Lehmann's bounds on two ¹A′ levels of LiHeH⁴⁺ (triangle with sides R and 3R/2 at 120°, R = 1.25 bohr)

Two electrons move in the continuum around fixed nuclei: Li is a distance R from H and He is 3R/2 from it, at an angle of 120°, where R = 1.25. In atomic units Ĥ = h₁ + h₂ + 1/r₁₂, with h = −∇²/2 − 3/r_Li − 1/r_H − 2/r_He. Energies omit the nuclear repulsion, 3/1.25 + 2/1.875 + 6/2.724 ≈ 5.669. The point group is Cs, with Li at (1.08, 0, 0), H at (0, −0.63, 0) and He at (−1.62, 0.31, 0). In the sector ¹A′ (totally symmetric), the levels are E₀ ≤ E₁ ≤ …, with each multiplet counted once. Enclose the lowest few together.

Energy bounds are rounded outwards (lower ones and ρ down, upper ones up), and certified gaps are rounded up. The height above E₀ and its percentage come from the printed bounds.

The states of h below −0.904 are counted by the eigenvalues above 1 of its Birman–Schwinger kernel. Expanding that in 1950 Sturmians, with a bound on the rest, shows that eigenvalue number 28 is at most 0.993, so there are only 27: 18×a′ + 9×a″. Gaussian orbitals |i⟩ approximate those, and 5×a′ + 2×a″ more allow for correlation. Bounds on their residuals prove h ≥ Σ eᵢ|i⟩⟨i| − 0.904(1 − P), where P projects on all 34. These are the main ones used below, with their radius about the centre of charge, their mean inverse distance from each kind of centre (which shows where they sit) and their e:

orbital | √⟨r²⟩ | ⟨1/r_Li⟩ | ⟨1/r_H⟩ | ⟨1/r_He⟩ | e
1a′ | 1.18 | 2.98 | 0.84 | 0.37 | −6.089
2a′ | 1.60 | 0.49 | 0.74 | 1.69 | −3.758
3a′ | 1.41 | 0.84 | 1.32 | 0.89 | −3.104
4a′ | 1.65 | 0.81 | 0.67 | 0.51 | −2.498
5a′ | 2.3 | 0.82 | 0.50 | 0.31 | −2.151
6a′ | 2.1 | 0.53 | 0.59 | 0.59 | −1.897
7a′ | 2.8 | 0.41 | 0.46 | 0.50 | −1.660

Without repulsion a configuration has its bare energy, the sum of its e. A state with an electron outside P is only known to lie above −6.089 − 0.904 = −6.993, a ceiling on every bound from these orbitals. Bazley's projection restores part of the repulsion: by Cauchy–Schwarz, 1/r₁₂ is at least the operator that is (Q r₁₂ Q)⁻¹ on a set Q of configurations and 0 elsewhere, so that replacement lowers every level.

Alone in Q, a configuration is lifted by 1/⟨r₁₂⟩, which is less than its true ⟨1/r₁₂⟩, while the others stay at their bare energies. The lowest few are:

sector | configuration | bare | ⟨r₁₂⟩ | bare + 1/⟨r₁₂⟩ | ⟨1/r₁₂⟩
¹A′ | (1a′)² | −6.089 − 6.089 = −12.178 | 0.7345 | −10.82 | 1.86
¹A′ | 1a′ 2a′ | −6.089 − 3.758 = −9.847 | 2.417 | −9.43 | 0.499
¹A′ | 1a′ 3a′ | −6.089 − 3.104 = −9.193 | 1.708 | −8.61 | 0.855
¹A′ | 1a′ 4a′ | −6.089 − 2.498 = −8.587 | 1.577 | −7.95 | 0.847
¹A′ | 1a′ 5a′ | −6.089 − 2.151 = −8.240 | 1.773 | −7.68 | 0.788
¹A′ | 1a′ 6a′ | −6.089 − 1.897 = −7.986 | 2.472 | −7.58 | 0.541
¹A′ | 1a′ 7a′ | −6.089 − 1.660 = −7.749 | 3.083 | −7.42 | 0.406

That projection supplies a ρ ≤ Eₙ. Take the lowest n Ritz functions ψ of K correlated Gaussians, with upper bounds λ and residuals r = (Ĥ − λ)ψ. If their matrix of (Ĥ − x)(Ĥ − ρ) has k negative eigenvalues, then at least k levels lie between x and ρ, so Eₙ₋ₖ > x. That is Lehmann's bound. Even with half its kinetic energy, h is certified to stay above −12. So with T the electrons' kinetic energy and any s > 0, Ĥ + c ≥ (T + s)/2 for c = 24 + s/2. Dividing the product by Ĥ + c gives a weighted bound, in which (ρ + c)μ takes the place of ‖r‖² when x is near λ, for a certified μ ≥ 2⟨r|(T + s)⁻¹|r⟩. For comparison, "one by one" estimates the gap from applying that to single functions from the top down, each taking as its ρ the better of the result for the level above and Bazley's bound on it.

¹A′ has 23·24/2 (a′⊗a′) + 11·12/2 (a″⊗a″) = 342 configurations. With Q made from the lowest orbitals:

orbitals | size of Q | E₀ ≥ | E₁ ≥ | E₂ ≥
1 | 1 | −10.817 | −9.847 | −9.193
2 | 3 | −10.811 | −9.427 | −9.193
3 | 6 | −10.790 | −9.417 | −8.587
4 | 10 | −10.787 | −9.413 | −8.510
6 | 16 | −10.760 | −9.412 | −8.507
9 | 31 | −10.755 | −9.409 | −8.498
13 | 61 | −10.749 | −9.409 | −8.476
27 | 216 | −10.738 | −9.407 | −8.470
30 | 265 | −10.723 | −9.406 | −8.448
34 | 342 | −10.615 | −9.402 | −8.418

Take n = 2, ρ = −8.418, s = 5 and c = 26.5. In brackets is each Ritz value's gap to its weighted lower bound, with both rounded outwards:

K | λ₀ | λ₁ | seconds
8 | −10.327 (1.653) | −9.265 (2.516) | 0.4
16 | −10.410 (0.295) | −9.325 (0.981) | 0.8
32 | −10.423 (0.059) | −9.352 (0.175) | 1.5
64 | −10.4259 (0.0088) | −9.356 (0.027) | 4.2
128 | −10.42629 (0.00088) | −9.3566 (0.0031) | 14
256 | −10.42632 (0.00012) | −9.35666 (0.00033) | 52

At K = 256, the certified gaps compare with the estimates from the matrix's diagonal alone:

level | ‖r‖²/(ρ − λ) | unweighted gap | μ(ρ + c)/(ρ − λ) | weighted gap | one by one
E₀ | 0.474/2.00832 ≈ 0.24 | 0.24 | 1.18×10⁻⁵·18.082/2.00832 ≈ 0.00011 | 0.00012 | 0.00019
E₁ | 0.492/0.93866 ≈ 0.52 | 0.53 | 1.65×10⁻⁵·18.082/0.93866 ≈ 0.00032 | 0.00033 | 0.00032

level | leading configurations (uncertified) | best enclosure | height above E₀
E₀ | (1a′)² 95% | [−10.42644, −10.42632] | —
E₁ | 1a′ 2a′ 94% | [−9.35699, −9.35666] | [1.06933, 1.06978] (±0.021%)